Proving Temple's hypothesis for ¹A′, ³A′ and ³A″ in LiHeH⁴⁺ (isosceles triangle with apex angle 90°, R = 1.25 bohr)

Two electrons move in the continuum around fixed nuclei: Li and H are each a distance R from He, at an angle of 90°, where R = 1.25. In atomic units Ĥ = h₁ + h₂ + 1/r₁₂, with h = −∇²/2 − 3/r_Li − 2/r_He − 1/r_H. Energies omit the nuclear repulsion, 2/1.25 + 6/1.25 + 3/1.768 ≈ 8.097. The point group is Cs, with Li at (0.66, 0, 0), He at (−0.53, −0.40, 0) and H at (−0.92, 0.79, 0). In each of the sectors ¹A′ (totally symmetric), ³A′ and ³A″ (transforming like z), the levels are E₀ ≤ E₁ ≤ …, with each multiplet counted once. How much repulsion must a bound on E₁ keep for Temple's inequality to bound E₀?

Bounds are rounded outwards (lower ones and ρ down, upper ones up). Gaps and widths come from the printed numbers, and the gaps are rounded up.

For a normalized ψ of K symmetrized correlated Gaussians, λ = ⟨Ĥ⟩ is an upper bound and r = (Ĥ − λ)ψ is the residual. If λ < ρ ≤ E₁, then (Ĥ − E₀)(Ĥ − ρ) ≥ 0, which gives Temple's E₀ ≥ λ − ‖r‖²/(ρ − λ). Even with half its kinetic energy, h is certified to stay above −12.1. So with T the electrons' kinetic energy and any s > 0, Ĥ + c ≥ (T + s)/2 for c = 24.2 + s/2. Dividing the product by Ĥ + c discounts the residual's short wavelengths, and gives the weighted bound E₀ ≥ λ − μ(ρ + c)/(ρ − λ) for a certified μ ≥ 2⟨r|(T + s)⁻¹|r⟩. Both norms are rounded up far enough to cover the rounding of λ.

The states of h below −0.89 are counted by the eigenvalues above 1 of its Birman–Schwinger kernel. Expanding that in 1950 Sturmians, with a bound on the rest, shows that eigenvalue number 30 is at most 0.96, so there are only 29: 19×a′ + 10×a″. Gaussian orbitals |i⟩ approximate those, and 9×a′ + 3×a″ more, marked °, allow for correlation. Bounds on their residuals prove h ≥ Σ eᵢ|i⟩⟨i| − 0.89(1 − P), where P projects on all 41. These are the main ones used below, with their radius about the centre of charge, their mean inverse distance from each kind of centre (which shows where they sit) and their e:

orbital | √⟨r²⟩ | ⟨1/r_Li⟩ | ⟨1/r_He⟩ | ⟨1/r_H⟩ | e
1a′ | 0.810 | 2.82 | 0.95 | 0.61 | −6.783
2a′ | 0.972 | 1.13 | 2.04 | 0.85 | −4.833
3a′ | 1.34 | 0.78 | 0.89 | 1.12 | −3.296
1a″ | 1.38 | 0.88 | 0.79 | 0.60 | −2.995
4a′ | 1.9 | 0.80 | 0.64 | 0.53 | −2.526
5a′ | 1.8 | 0.79 | 0.64 | 0.82 | −2.263
6a′ | 1.7 | 0.79 | 0.82 | 0.62 | −2.201
2a″ | 2.0 | 0.64 | 0.62 | 0.56 | −1.945
3a″ | 2.2 | 0.52 | 0.54 | 0.51 | −1.758
9a′ | 2.8 | 0.45 | 0.47 | 0.49 | −1.605
4a″ | 2.9 | 0.46 | 0.44 | 0.37 | −1.527
11a′ | 3.3 | 0.45 | 0.43 | 0.42 | −1.240
7a″ | 3.8 | 0.36 | 0.35 | 0.32 | −1.093
19a′ | 4.8 | 0.28 | 0.29 | 0.29 | −0.953
11a″° | 2.3 | 0.95 | 0.83 | 0.62 | −0.323
26a′° | 2.3 | 1.35 | 0.97 | 0.69 | −0.146
27a′° | 1.7 | 2.28 | 0.84 | 0.75 | −0.058

Without repulsion a configuration has its bare energy, the sum of its e. A state with an electron outside P is only known to lie above −6.783 − 0.89 = −7.673, a ceiling on every bound from these orbitals. Bazley's projection restores part of the repulsion: by Cauchy–Schwarz, 1/r₁₂ is at least the operator that is (Q r₁₂ Q)⁻¹ on a set Q of configurations and 0 elsewhere, so that replacement lowers every level. A bound is set either by an eigenvalue of the matrix inside Q or by something left outside. Q starts from the lowest two configurations. Each later step adds the lowest one outside if that holds the bound down, and otherwise the one that gains most at that step. The first few give a certificate: with their bare energies D on a diagonal and a rounded matrix M ≥ Q r₁₂ Q, completing squares in D + M⁻¹ − x leaves as many negative ones as there are eigenvalues below x. That is done with the exact M⁻¹ and shown rounded, without terms under 0.0005, and rounding M and x can leave it a little below the table's row for the same configurations. The conclusions use each table's last row, and not these short certificates. Each table also shows how far below λ the two bounds on E₀ fall with that ρ, rounded up.

¹A′ has 28·29/2 (a′⊗a′) + 13·14/2 (a″⊗a″) = 497 configurations. With K = 256 (49 s), λ = −11.9989281, ‖r‖² = 0.418, s = 5, c = 26.7 and μ = 7.65×10⁻⁶.

added to Q | its bare energy | ρ set by | ρ | ρ − λ | Temple gap | weighted gap
nothing |  | 1a′ 2a′ | −11.616 | 0.3829281 | 1.10 | 0.0003014
(1a′)² | −6.783 − 6.783 = −13.566 | 1a′ 2a′ | −11.616 | 0.3829281 | 1.10 | 0.0003014
1a′ 2a′ | −6.783 − 4.833 = −11.616 | Q's matrix | −10.686 | 1.3129281 | 0.319 | 0.0000934
1a′ 5a′ | −6.783 − 2.263 = −9.046 | Q's matrix | −10.666 | 1.3329281 | 0.314 | 0.0000921
1a′ 6a′ | −6.783 − 2.201 = −8.984 | Q's matrix | −10.658 | 1.3409281 | 0.312 | 0.0000916
1a′ 27a′° | −6.783 − 0.058 = −6.841 | Q's matrix | −10.651 | 1.3479281 | 0.311 | 0.0000911
1a′ 11a′ | −6.783 − 1.240 = −8.023 | Q's matrix | −10.641 | 1.3579281 | 0.308 | 0.0000905
all 497 |  | Q's matrix | −10.525 | 1.4739281 | 0.284 | 0.0000840

Dropping the repulsion already gives ρ > λ. For the first three, with x = −10.668:

rows of M | rows of M⁻¹, to four decimals | diagonal of D + M⁻¹ − x
0.790  −0.211  −0.084 | 1.3434  0.2558  0.0870 | −1.5546
−0.211  1.177  −0.203 | 0.2558  0.9143  0.1093 | −0.0337
−0.084  −0.203  1.895 | 0.0870  0.1093  0.5433 | 2.1653

The quadratic form is about 2.165(v₃ + 0.040v₁ + 0.050v₂)² − 1.558(v₁ − 0.161v₂)² + 0.0014v₂². Outside Q nothing is below 1a′ 3a′ at −10.079, so E₁ ≥ −10.668, against the table's −10.666.

³A′ has 28·27/2 (a′⊗a′) + 13·12/2 (a″⊗a″) = 456 configurations. With K = 256 (50 s), λ = −10.829056, ‖r‖² = 0.338, s = 5, c = 26.7 and μ = 8.88×10⁻⁶.

added to Q | its bare energy | ρ set by | ρ | ρ − λ | Temple gap | weighted gap
nothing |  | 1a′ 3a′ | −10.079 | 0.750056 | 0.451 | 0.000197
1a′ 2a′ | −6.783 − 4.833 = −11.616 | 1a′ 3a′ | −10.079 | 0.750056 | 0.451 | 0.000197
1a′ 3a′ | −6.783 − 3.296 = −10.079 | Q's matrix | −9.452 | 1.377056 | 0.246 | 0.000112
1a′ 9a′ | −6.783 − 1.605 = −8.388 | Q's matrix | −9.441 | 1.388056 | 0.244 | 0.000111
3a′ 4a′ | −3.296 − 2.526 = −5.822 | Q's matrix | −9.435 | 1.394056 | 0.243 | 0.000110
1a′ 26a′° | −6.783 − 0.146 = −6.929 | Q's matrix | −9.432 | 1.397056 | 0.242 | 0.000110
1a′ 19a′ | −6.783 − 0.953 = −7.736 | Q's matrix | −9.427 | 1.402056 | 0.242 | 0.000110
all 456 |  | Q's matrix | −9.393 | 1.436056 | 0.236 | 0.000108

Dropping the repulsion already gives ρ > λ. For the first three, with x = −9.442:

rows of M | rows of M⁻¹, to four decimals | diagonal of D + M⁻¹ − x
1.423  −0.054  −0.011 | 0.7037  0.0249  0.0056 | −1.4703
−0.054  1.597  −0.321 | 0.0249  0.6418  0.0736 | 0.0048
−0.011  −0.321  2.802 | 0.0056  0.0736  0.3653 | 1.4193

The quadratic form is about −1.470(v₁ − 0.017v₂ − 0.004v₃)² + 1.419(v₃ + 0.052v₂)² + 0.0014v₂². Outside Q nothing is below 1a′ 4a′ at −9.309, so E₁ ≥ −9.442, against the table's −9.441.

³A″ has 28·13 (a′⊗a″) = 364 configurations. With K = 256 (73 s), λ = −9.032095, ‖r‖² = 0.623, s = 5, c = 26.7 and μ = 3.56×10⁻⁵.

added to Q | its bare energy | ρ set by | ρ | ρ − λ | Temple gap | weighted gap
nothing |  | 1a′ 2a″ | −8.728 | 0.304095 | 2.05 | 0.002104
1a′ 1a″ | −6.783 − 2.995 = −9.778 | 1a′ 2a″ | −8.728 | 0.304095 | 2.05 | 0.002104
1a′ 2a″ | −6.783 − 1.945 = −8.728 | 1a′ 3a″ | −8.541 | 0.491095 | 1.27 | 0.001317
1a′ 3a″ | −6.783 − 1.758 = −8.541 | 1a′ 4a″ | −8.310 | 0.722095 | 0.863 | 0.000907
1a′ 4a″ | −6.783 − 1.527 = −8.310 | Q's matrix | −8.221 | 0.811095 | 0.769 | 0.000812
1a′ 7a″ | −6.783 − 1.093 = −7.876 | Q's matrix | −8.212 | 0.820095 | 0.760 | 0.000803
1a′ 11a″° | −6.783 − 0.323 = −7.106 | Q's matrix | −8.202 | 0.830095 | 0.751 | 0.000794
all 364 |  | Q's matrix | −8.181 | 0.851095 | 0.732 | 0.000775

Dropping the repulsion already gives ρ > λ. For the first three, with x = −8.221:

rows of M | rows of M⁻¹, to four decimals | diagonal of D + M⁻¹ − x
1.507  −0.203  0.034 | 0.6729  0.0675  −0.0092 | −0.8841
−0.203  2.017  −0.039 | 0.0675  0.5027  0.0079 | −0.0043
0.034  −0.039  2.202 | −0.0092  0.0079  0.4544 | 0.1344

The quadratic form is about −0.884(v₁ − 0.076v₂ + 0.010v₃)² + 0.135(v₃ + 0.053v₂)² + 0.0005v₂². Outside Q nothing is below 1a′ 4a″ at −8.310, so E₁ ≥ −8.31.

Below, E₀ is enclosed by λ and the smallest gap. Separate Ritz calculations bound E₁ from above. The width of E₀'s enclosure is given relative to the ionization energy (the ion's ground energy, from a separate trial function, less this level's upper bound: −6.776 + 11.998 = 5.222 for ¹A′, −6.776 + 10.829 = 4.053 for ³A′, −6.776 + 9.032 = 2.256 for ³A″).

sector | leading configurations of E₀ → E₁ (uncertified) | E₀ | width | E₁ | E₁ − E₀
¹A′ | (1a′)² (93%) → 1a′ 2a′ (91%) | [−11.9990121, −11.9989281] | 0.0016% | [−10.525, −10.436] | [1.473, 1.564]
³A′ | 1a′ 2a′ (over 99%) → 1a′ 3a′ (97%) | [−10.829164, −10.829056] | 0.0027% | [−9.393, −9.376] | [1.436, 1.454]
³A″ | 1a′ 1a″ (97%) → 1a′ 2a″ (93%) | [−9.032870, −9.032095] | 0.034% | [−8.181, −8.156] | [0.851, 0.877]

The second Ritz value of ψ's Gaussians, −9.334 in ³A′ and −8.138 in ³A″, is above E₁ and would be a false ρ. The lowest triplet is ³A′, as the same methods give ³A″ ≥ −9.032870.